Conditions for an energy difference from 2-RDM bounds: 10 electrons in 7 orbitals of methyl nitrite with its O2–N–O4 angle at 180°

Methyl nitrite (CH₃NO₂, SMILES CON=O, with its heavy atoms numbered from the left), with its O2–N–O4 angle set to 180°. Its heavy atoms lie in the xy plane. Bond lengths in Å: O2–N 1.33; N–O4 1.20. We keep 10 electrons in 7 atom-centred combinations of RHF/6-31G orbitals, and freeze the other 22. They are 1 = sp(O2→N), 2 = sp(N→O2), 3 = s(O4), 4 = pz(O2), 5 = pz(N), 6 = pz(O4), 7 = p(N).

H = Σ h_pq E_pq + ½ Σ (pq|rs)(E_pq E_rs − δ_qr E_ps), where E_pq = a_p†a_q + b_p†b_q, and a and b annihilate up and down electrons. Our bounds are for this finite model, defined by these rounded integrals, with h_pq = h_qp, (pq|rs) = (qp|rs) = (rs|pq) and all others zero. Repulsion integrals under 2 were replaced by their mean field. All energies are in millihartree.
h11 = −4587, h22 = −5113, h33 = −4518, h44 = −4074, h55 = −4661, h66 = −4186, h77 = −4578, h12 = −497, h13 = −21, h17 = −2, h23 = 54, h27 = −19, h45 = −73, h46 = −13, h56 = −59
(11|11) = 1002, (11|22) = 557, (11|33) = 207, (11|44) = 788, (11|55) = 416, (11|66) = 223, (11|77) = 414, (22|22) = 943, (22|33) = 304, (22|44) = 441, (22|55) = 735, (22|66) = 336, (22|77) = 717, (33|33) = 866, (33|44) = 188, (33|55) = 340, (33|66) = 763, (33|77) = 333, (44|44) = 809, (44|55) = 353, (44|66) = 202, (44|77) = 348, (55|55) = 759, (55|66) = 383, (55|77) = 663, (66|66) = 809, (66|77) = 367, (77|77) = 720
(12|12) = 14, (14|14) = 62, (15|15) = 3, (17|17) = 3, (23|23) = 3, (24|24) = 3, (25|25) = 97, (26|26) = 3, (27|27) = 95, (35|35) = 2, (36|36) = 137, (37|37) = 2, (45|45) = 3, (56|56) = 5, (57|57) = 38
(11|12) = −19, (11|13) = −11, (11|23) = 15, (11|27) = 3, (11|45) = −6, (11|46) = 7, (11|56) = −10, (22|12) = 17, (22|13) = −7, (22|23) = 27, (22|27) = 7, (22|46) = 2, (22|56) = −24, (33|13) = 4, (33|23) = −7, (33|45) = −5, (33|46) = 8, (33|56) = −20, (44|12) = −23, (44|13) = −9, (44|23) = 10, (44|45) = −10, (44|46) = 6, (44|56) = −7, (55|12) = 5, (55|13) = −7, (55|23) = 11, (55|27) = 7, (55|45) = −8, (55|56) = −15, (66|23) = −14, (66|45) = −6, (66|46) = 8, (66|56) = −15, (77|12) = 5, (77|13) = −7, (77|17) = 2, (77|23) = 10, (77|27) = 11, (77|45) = −6, (77|56) = −13
(12|45) = 4, (14|15) = 4, (14|25) = 16, (14|26) = −2, (15|24) = 2, (15|25) = 8, (15|36) = 3, (17|27) = 9, (24|25) = 7, (25|26) = −10, (25|35) = −4, (25|36) = 7, (25|57) = 2, (26|36) = −11, (27|37) = −4, (34|36) = 2, (35|36) = −9

Let Δ be the energy of the lowest triplet with 10 electrons less that of the lowest singlet with 10, which is a spin gap within these orbitals. The difference of two lower bounds only estimates Δ. A rigorous window takes each lower bound against the other state's upper bound, so its width is the sum of the two gaps. Which conditions narrow it? The variational 2-RDM (two-electron reduced density matrix) lower bound, or bootstrap, is a semidefinite program. Its unknowns are the one- and two-body moments (expectation values), and it minimizes ⟨H⟩ under conditions that the true state meets. The moments that it finds, the minimizer, need not be those of any state. They can be taken real, and averaged over spin rotations and the changes of orbitals' signs that leave H unchanged. For an open shell, averaging over rotations makes the program smaller but the bound weaker. We start with the sum rules ⟨N⟩ = 10, ⟨E_pq N⟩ = 10⟨E_pq⟩ and ⟨S²⟩ = 0 for the singlet, or ⟨N⟩ = 10, ⟨E_pq N⟩ = 10⟨E_pq⟩ and ⟨S²⟩ = 2 for the triplet, and with ⟨O†O⟩ ≥ 0 for every O that removes two electrons (the P condition), adds two (Q) or moves one (G). At each step we try further conditions, going on to larger ones, up to a limit, if none gains much. We shortlist them by their results, and from that list keep for both states the cheapest that narrows the window at least nine tenths as much as the best. Where a cost differs between the states we give the larger.

For orbital 1, say, α1 = a1†a1, β1 = b1†b1, α1′ = 1 − α1, n1 = E11, m1 = 2 − n1, q1 = n1 − 1, S1 is its spin, and z1 and s1 project on zero and single occupation. Numbers are computed in floating point unless they are called proved. Proved bounds are rounded outwards. Unproved energies and gains can be off by 1 in their last digit, as we round them so that they add up. Working uses the printed numbers, an expectation value given without working uses the unrounded moments, and a 0 may be a small number rounded.

The upper bounds come from trial states. Their main configurations are given as the number of electrons in each orbital, with their weights rounded down.
With 10 electrons, the lowest singlet eigenvector is at −26847.371, with 1122112 32.6%, 1122022 13.4%, 0222112 12.1%, 2022112 10.3%, 0222022 6.0%, 1121122 3.9%.
With 10 electrons, the lowest triplet eigenvector is at −26723.973, with 1122211 30.6%, 1122121 24.2%, 0222211 11.3%, 0222121 10.6%, 2022211 9.5%, 2022121 6.2%.
They put Δ at 123.398.

Step 1. P, Q and G leave gaps of 3.827 and 8.614. So the difference of the two lower bounds has an error of −4.787, and the window on Δ has width 12.441.

We look at the singlet. We show a few of the moments, rounded, in units of 10⁻⁴. We mostly pick ones that differ a lot from the trial state's, or that a test below depends on.
moment | meaning | trial state | minimizer
z7 | p(N) empty | 20 | 31
S1·S5 | spin correlation of sp(O2→N) and pz(N) | −186 | −308
S1·S6 | spin correlation of sp(O2→N) and pz(O4) | 144 | 261
S2·S6 | spin correlation of sp(N→O2) and pz(O4) | −160 | −275
S2·S7 | spin correlation of sp(N→O2) and p(N) | 0 | 4
E14² | a pair from pz(O2) to sp(O2→N) | −191 | −278
E27² | a pair from p(N) to sp(N→O2) | −234 | −374
Against the trial state, the minimizer changes the terms of H that move no electrons by −7.13. Among the others, it saves most on moving a pair from p(N) to sp(N→O2) (−1.33), then a pair from pz(O2) to sp(O2→N) (−0.54).

To find the numbered tests, we scan thousands of simple inequalities at the minimizer, and pick a few that it breaks, favouring short ones with a large estimated gain.

(1) W = S6·S7 − 3 S2·S7 vanishes unless p(N) has an unpaired electron. If only orbital 6 has one too, W ≥ −¾, and if only 2 has, W ≥ −¾. If both have, W is −½ in the quartet and ½ ± ½√13 in the doublets. So, rounding down, W ≥ −(11/8) s7.
⟨(11/8) s7 + S6·S7 − 3 S2·S7⟩ = (11/8)(5) + (−7) − 3(4) ≈ −12.1, which is impossible. The trial state gives 3.9. Mixing in 12.1/16 ≈ 76% of the trial state would repair it, so alone it can close at most that much of the gap.

We look at the triplet.
moment | meaning | trial state | minimizer
q7 | excess electrons in p(N) | 0 | 209
s2 | sp(N→O2) singly occupied | 5849 | 5996
s7 | p(N) singly occupied | 9999 | 9789
S2·S7 | spin correlation of sp(N→O2) and p(N) | 434 | 634
E65 | an electron from pz(N) to pz(O4) | 4737 | 4805
Against the trial state, the minimizer changes the terms of H that move no electrons by −14.33. Among the others, it saves most on moving an electron from pz(N) to pz(O4) (−2.57), then an electron from pz(O2) to pz(N) (−2.54), then a pair from sp(N→O2) to pz(N) (−0.78).

(2) X = q1 + q2, the electrons in sp(O2→N) and sp(N→O2) less 2, takes integer values, so X² ≥ X.
⟨X⟩ = ⟨q1 + q2⟩ = −299 + 743 = 444
⟨X²⟩ = ⟨2 − s1 − s2 + 2 q1q2⟩ = 20000 − 6044 − 5996 + 2(−3792) = 376
⟨½X(X − 1)⟩ = ½(376) − ½(444) = −34, which is impossible. The trial state gives 10.6.

Erdahl's T1 condition is ⟨O†O + OO†⟩ ≥ 0 for any sum O of products of three annihilators. The three-body terms cancel.
(3) This tests the amplitude for moving an electron from s(O4) to sp(N→O2) with the T1 operators u = a1a2b7, v = a1b2a7 and w = a1a3b7, writing (u,v) for ⟨u†v + vu†⟩.
(u,u) = ⟨α1α2β7 + α1′α2′β7′⟩ = ⟨1 − α1 − α2 − β7 + α1α2 + α1β7 + α2β7⟩ = 10000 − 4850 − 5371 − 5104 + 222 + 2680 + 2526 = 103
(v,v) = ⟨α1β2α7 + α1′β2′α7′⟩ = ⟨1 − α1 − β2 − α7 + α1β2 + α1α7 + β2α7⟩ = 10000 − 4850 − 5371 − 5104 + 3103 + 2279 + 2526 = 2583
(w,w) = ⟨α1α3β7 + α1′α3′β7′⟩ = ⟨α3′ − α1α3′ + α1β7 − α3′β7⟩ = 155 − 155 + 2680 − 78 = 2602
(u,v) = ⟨−a2†b7†b2a7⟩ = 423
(u,w) = ⟨−a2†a3 + a2†a3α1 + a2†a3β7⟩ = −(−820) + (−820) + (−427) = −427
(v,w) = ⟨−a7†b2†b7a3⟩ = 21
For O = 6u − v + w, (O,O) = 36(103) + 2583 + 2602 − 12(423) + 12(−427) − 2(21) = −1349, which is impossible. The trial state gives 591.

T2 is like T1, but for products of a creator followed by two annihilators. T2′ extends T2 by letting each of its two squares add its own single annihilators, on any of the same orbitals, to O. Braces limit O to some orbitals. Three sets in braces give the orbitals for each of O's three factors. Doublet or quartet limits O to that spin. We can ask that a few orbitals have a positive reduced density matrix, with only the electron numbers and spins that the other orbitals can complete. Its higher moments are new unknowns, shared with any other condition on those orbitals.
A condition's cost is its number of Lagrange multipliers: one for an equation or inequality, and r(r + 1)/2 for each spin block with r rows, which makes 3724 for P, Q and G. Its gain is the rise in the bound when we add it and solve again.
To search for good orbitals for a type of condition, we estimate the gains of many choices for one state, solve with up to three of the most promising, and list the best for that state. Other candidates may just take the orbitals of a numbered test. In all we solve with 19 conditions, and list 9.
condition | cost | singlet's gain | triplet's gain | error | width
(1) alone | 1 | 0.039 | 0.000 | −4.826 | 12.402
(3) with any coefficients | 6 | 0.000 | 0.502 | −4.285 | 11.939
(2) for every choice of orbitals | 21 | 0.000 | 0.156 | −4.631 | 12.285
T2′ on {2,7} | 81 | 0.039 | 0.000 | −4.826 | 12.402
density matrix of {2,6,7} | 91 | 0.089 | 0.004 | −4.872 | 12.348
doublet T2 on {1,2,3}†{7}{1,2,3} | 171 | 0.000 | 1.472 | −3.315 | 10.969
T2 on {1,2,3}†{7}{1,2,3} | 216 | 0.000 | 1.587 | −3.200 | 10.854
T1 on {1,2,3,7} | 220 | 0.028 | 1.227 | −3.588 | 11.186
T2′ on {1,2,7} | 606 | 0.102 | 1.113 | −3.776 | 11.226
We keep doublet T2 on {1,2,3}†{7}{1,2,3}, and the gaps become 3.827 and 7.142.

Step 2. The triplet has the larger gap.
moment | meaning | trial state | minimizer
q1 | excess electrons in sp(O2→N) | −412 | −272
q7 | excess electrons in p(N) | 0 | 315
s7 | p(N) singly occupied | 9999 | 9684
E54 | an electron from pz(O2) to pz(N) | 1334 | 1474
E21m1 | an electron from sp(O2→N) to sp(N→O2), times holes in sp(O2→N) | 5044 | 4919

The negative eigenvalues of the whole T1 matrix, over spin orbitals, add up to −425 in those units, with most weight on products of the orbitals 122 (11%), 125 (9%), 112 (9%) and 126 (9%). Those of T2 add up to −2068, led by 6†12 (4%), 5†12 (4%), 2†12 (3%) and 1†12 (3%).

(4) This tests the amplitude for moving an electron from sp(O2→N) to sp(N→O2) with the T1 operators u = a1b1a2, v = a1a2b2 and w = a1a4b4.
(u,u) = ⟨α1β1α2 + α1′β1′α2′⟩ = ⟨1 − α1 − β1 − α2 + α1β1 + α1α2 + β1α2⟩ = 91
(v,v) = ⟨α1α2β2 + α1′α2′β2′⟩ = ⟨1 − α1 − α2 − β2 + α1α2 + α1β2 + α2β2⟩ = 109
(w,w) = ⟨α1α4β4 + α1′α4′β4′⟩ = ⟨α1 − α1α4′ − α1β4′ + α4′β4′⟩ = 4464
(u,v) = ⟨b2†b1 − b2†b1α1 − b2†b1α2⟩ = −114
(u,w) = ⟨−a2†b1†b4a4⟩ = −174
(v,w) = ⟨a2†b2†b4a4⟩ = −133
For O = 13u + 12v + w, (O,O) = 169(91) + 144(109) + 4464 + 312(−114) + 26(−174) + 24(−133) = −7745, which is impossible. The trial state gives 2603.

(5) X = q1 + q2 − m3, the electrons in sp(O2→N), sp(N→O2) and s(O4) less 4, takes integer values, so X² ≥ X.
⟨X⟩ = ⟨q1 + q2 − m3⟩ = −272 + 782 − 307 = 203
⟨X²⟩ = ⟨2 + m3 − s1 − s2 + 2 z3 + 2 q1q2 − 2 q1m3 − 2 q2m3⟩ = 20000 + 307 − 5975 − 5940 + 2(1) + 2(−3843) − 2(128) − 2(180) = 92
⟨½X(X − 1)⟩ = ½(92) − ½(203) = −55.5, which is impossible. The trial state gives 9.3.

We solve with 34 conditions, and list 11. From a long list like this one we also drop some at random, but never the best of all for that state.
condition | cost | singlet's gain | triplet's gain | error | width
(5) for every choice of orbitals | 35 | 0.000 | 0.607 | −2.708 | 10.362
(4) for every choice of orbitals | 210 | 0.000 | 0.290 | −3.025 | 10.679
density matrix of {1,2,5,7} | 507 | 1.579 | 4.111 | −0.783 | 5.279
doublet T2 on {4,5,6}†{2,7}{1,2,3} | 561 | 0.484 | 1.016 | −2.783 | 9.469
doublet T2 on {2,5,6}†{1,2}{1,2,3,6} | 666 | 0.656 | 0.890 | −3.081 | 9.423
T1 on {1,2,4,5,7} | 875 | 0.134 | 0.976 | −2.473 | 9.859
doublet T2 on {2,5,6,7}†{1,2}{1,2,3,5} | 1176 | 0.661 | 1.311 | −2.665 | 8.997
T1 on {2,5,6}{1,2,3,4}{1,3,4,5,6} | 2020 | 0.347 | 1.292 | −2.370 | 9.330
T2′ on {2,5,6,7}†{1,2}{1,2,3,6} | 2040 | 0.701 | 1.315 | −2.701 | 8.953
T1 on {1,2,3,4,5,6} | 2695 | 0.455 | 1.504 | −2.266 | 9.010
T2 on {1,2,3,4,5,6}†{2,7}{1,2,3,6} | 4998 | 0.676 | 1.418 | −2.573 | 8.875
We keep the density matrix of {1,2,5,7}, and the gaps become 2.248 and 3.031.

Step 3. The triplet has the larger gap.
moment | meaning | trial state | minimizer
q7 | excess electrons in p(N) | 0 | 176
s7 | p(N) singly occupied | 9999 | 9823
S5·S6 | spin correlation of pz(N) and pz(O4) | 0 | −79
E54 | an electron from pz(O2) to pz(N) | 1334 | 1399
E65 | an electron from pz(N) to pz(O4) | 4737 | 4795

We solve with 15 conditions, and list 8.
condition | cost | singlet's gain | triplet's gain | error | width
T2′ on {4,5,6} | 606 | 0.123 | 0.019 | −0.887 | 5.137
T1 on {1,2,4,5,6} | 875 | 0.013 | 0.400 | −0.396 | 4.866
T1 on {1,2,5,6}{1,2,5,6}{2,3,4,5,6} | 1514 | 0.022 | 0.549 | −0.256 | 4.708
T1 on {1,2,3,4,5,6} | 2695 | 0.190 | 0.984 | +0.011 | 4.105
T2 on {1,2,3,4,5,6}†{1,5,6}{1,2,5,6} | 4761 | 0.264 | 0.248 | −0.799 | 4.767
all of T1 | 6958 | 0.366 | 1.039 | −0.110 | 3.874
T2′ on {1,2,3,5,6} | 10455 | 0.650 | 0.765 | −0.668 | 3.864
T2′ on {2,3,4,5,6,7}†{1,2,5}{1,2,3,5,7} | 11355 | 0.199 | 1.331 | +0.349 | 3.749
We keep all of T1, and the gaps become 1.882 and 1.992.

Step 4. The triplet has the larger gap. The unit is now 10⁻⁵.
moment | meaning | trial state | minimizer
q7 | excess electrons in p(N) | 5 | 1149
s7 | p(N) singly occupied | 99994 | 98843
z4 | pz(O2) empty | 57 | 103
S4·S7 | spin correlation of pz(O2) and p(N) | 1087 | 1254
E54 | an electron from pz(O2) to pz(N) | 13342 | 13760

(6) The spin of p(N) can couple to pz(O2) only while that holds one electron, and S4·S7 is −¾ in a singlet and ¼ in a triplet. So S4·S7 ≤ ¼ s4.
⟨¼ s4 − S4·S7⟩ = ¼(4906) − 1254 = −27.5, which is impossible. The trial state gives 6.5.

condition | cost | singlet's gain | triplet's gain | error | width
density matrix of {4,7} | 15 | 0.007 | 0.014 | −0.103 | 3.853
(6) for every choice of orbitals | 42 | 0.007 | 0.014 | −0.103 | 3.853
T2′ on {1,2,4,5,6} | 10455 | 0.923 | 0.594 | −0.439 | 2.357
We keep T2′ on {1,2,4,5,6}, and the gaps become 0.959 and 1.398. The window is narrower, but the two errors cancel less well than before.

In one more step we find no promising test that differs much from the earlier ones. We solve with 4 conditions, but the one that we would keep narrows the window by only 11%. We stop without it.

For comparison, P, Q and G would leave 2.913 and 5.721 with all of T1 at a cost of 6958, or 0.144 and 0.663 with all of T2′ at a cost of 74781.

For the member of the multiplet with Sz = S, which S₊ annihilates, instead of the average over rotations, P, Q and G alone would cost 10675 and leave an energy gap of 0.570 for the triplet.

For the conditions that we kept, the Lagrange multipliers write H as a constant plus terms with nonnegative expectation values (a sum-of-squares certificate, too long to print). Rounding them and the trial states, checking in exact arithmetic and rounding the result outwards proves −26848.330 ≤ E(singlet) ≤ −26847.370 and −26725.372 ≤ E(triplet) ≤ −26723.972.
So 121.998 ≤ Δ ≤ 124.358.